An acceptor in a spherical valence band without spin–orbit coupling under uniaxial strain

The Luttinger parameters are γ₁ = 1 and γ₂ = γ₃ = 0.3. With spin-1 matrices J, in effective atomic units, H = 1.1p² − 0.9(p·J)² + 0.25J_z² − 1/r. Enclose E, the lowest level with F_z = L_z + J_z = 2 and odd parity, in the 3D continuum.

Bounds are rounded outwards (lower ones down, upper ones up). Gaps and percentages come from the printed numbers.

The bands' inverse masses are 0.4 and 2.2. At p = 0 the states J_z = 1, 0, −1 have energies 0.25, 0 and 0.25, so the lowest edge is E₀ = 0. The kinetic energy is ½p·Gp for a 9×9 matrix G, whose symmetric choice has eigenvalues −0.5 (×3), 1.3 (×5) and 4. The momenta commute, so 0.9iε_abc J_c can be added to G_ab for free, which makes them 0.4 (×8) and 5.8.

The kinetic energy is at least 0.2p², and the sector's lowest Coulomb level has n = 2, so E ≥ −1/(2·0.4·2²) ≥ −0.31250. From above, the trial function r e^(−λr) with nℓ, m, spin = 2p, 1, 1 has ⟨H⟩ = 0.56λ² − 0.5λ + 0.25, and λ = 0.45 gives E ≤ 0.1384.

To prove E ≥ ε, show that H − ε has no negative eigenvalue. For a share t of the kinetic energy, write H − ε = [t(p² + λ²)/2 − 1/r] + W. The bracket is diagonal in the Sturmians, which are Coulomb functions with the common exponent λ and ⟨1/r⟩ = 1. Its entries are tλn − 1, with n = radial nodes + ℓ + 1, so only the first few are negative. W is a sum of squares ‖Xψ‖². Projecting each Xψ on a few Sturmians can only lower it, and leaves a finite matrix (Bazley–Fox).

Take t = 0.39, λ = 1.1 and ε = −0.23596, so that W = ½p·(G − 0.39)p + diag(0.25001, 0.00001, 0.25001). Drop the last term, which is positive. Let c₁ to c₆ be ψ's coefficients on (nℓ, m, spin) = (2p, 1, 1), (3p, 1, 1), (4p, 1, 1), (4f, 3, −1), (4f, 2, 0), (4f, 1, 1). The bracket is nonnegative on all others, and on these it gives
  −0.142c₁² + 0.287c₂² + 0.716c₃² + 0.716c₄² + 0.716c₅² + 0.716c₆².
Projected on n ≤ 3, the term in p·(G − t)p adds
  0.6698(c₁ + 0.002737c₂ − 0.3145c₃ + 1.478c₄ − 0.8534c₅ + 0.3816c₆)²
  + 0.005495(c₂ + (√10/5)c₃ − (36/73)c₄ + (12√3/73)c₅ − 0.1273c₆)²
  + 0.002750(c₃)²
  + 0.02859(c₄ − 0.4108c₅ + 0.1837c₆)²
  + 0.01021(c₅ − 0.08573c₆)²
  + 0.008566(c₆)².
The sum has the diagonal 0.528, 0.293, 0.787, 2.21, 1.22, 0.823. Eliminating c₆ down to c₁ gives the pivots 0.823, 1.16, 1.54, 0.738, 0.292, 0.034. With no negative pivots, E ≥ −0.23596.

Now every square is projected on n ≤ N + 1 and ℓ ≤ max ℓ + 1. The upper bound is Rayleigh–Ritz's on n ≤ N, with its own λ, and both are checked in interval arithmetic.
N | max ℓ | functions | λ | t | lower | upper | gap/binding | seconds, given λ
2 | 1 | 1 | 0.75 | 0.398 | −0.119 | 0.14 | 5.0 | 0.08
3 | 2 | 2 | 0.65 | 0.39 | −0.086 | 0.14 | 4.3 | 0.09
4 | 3 | 6 | 0.6 | 0.38 | −0.069 | −0.034 | 0.67 | 0.1
6 | 5 | 17 | 0.6 | 0.3 | −0.0558 | −0.0485 | 0.14 | 0.09
8 | 6 | 31 | 0.5 | 0.39 | −0.05278 | −0.0500 | 0.054 | 0.1
11 | 7 | 64 | 0.5 | 0.39 | −0.05214 | −0.05177 | 0.0071 | 0.2
15 | 8 | 104 | 0.5 | 0.39 | −0.051998 | −0.05183 | 0.0032 | 0.2
21 | 9 | 200 | 0.5 | 0.39 | −0.0519683 | −0.0519516 | 3.2e-4 | 0.2
29 | 11 | 358 | 0.5 | 0.39 | −0.0519608 | −0.05195910 | 3.3e-5 | 0.5
41 | 14 | 634 | 0.5 | 0.398 | −0.05195971 | −0.05195951 | 3.8e-6 | 2
The binding energy obeys 0.05195951 ≤ −E ≤ 0.05195971, and relative gaps use its lower end. The earlier lower bounds fall short of the best upper one by 501% (heaviest mass) and 354% (the worked projection).

Keeping only the lowest angular momenta, at N = 21 and the same λ, with t searched afresh:
max ℓ | its weight in ψ at N = 41 (uncertified) | lower | upper
1 | 0.1066 | none found | 0.1384
3 | 0.7450 | −0.0619 | −0.037
5 | 0.1350 | −0.0531 | −0.0504
7 | 0.0125 | −0.052040 | −0.05183

The best Ritz function's moments (uncertified), with the first trial's in brackets, are ⟨1/r⟩ ≈ 0.166 (0.225), ⟨r⟩ ≈ 8.38 (5.56), ⟨p²⟩ ≈ 0.377 (0.203), ⟨J_z⟩ ≈ 0.104 (1.00) and ⟨J_z²⟩ ≈ 0.124 (1.00).

Other levels, bounded the same way:
sector | level | lower | upper | level − E ≥ | ≤
F_z = 1, even | 1 | −0.634298 | −0.634208 | −0.582339 | −0.582248
F_z = 0, even | 1 | −0.850955 | −0.850890 | −0.798996 | −0.798930
F_z = 1, odd | 1 | −0.259173 | −0.259170 | −0.207214 | −0.207210

The sector's lowest level of H + gJ_z² is concave in g, and its slope is the mean ⟨J_z²⟩. So the chords between lower bounds at ±g and E ≤ −0.05195951 enclose that mean.
g | lower at g | lower at −g | mean ≥ | ≤
0.07 | −0.04677672 | −0.07104876 | 0.07 | 0.28
0.007 | −0.05114322 | −0.05289174 | 0.116 | 0.134
0.0008 | −0.05186095 | −0.05205999 | 0.1232 | 0.1256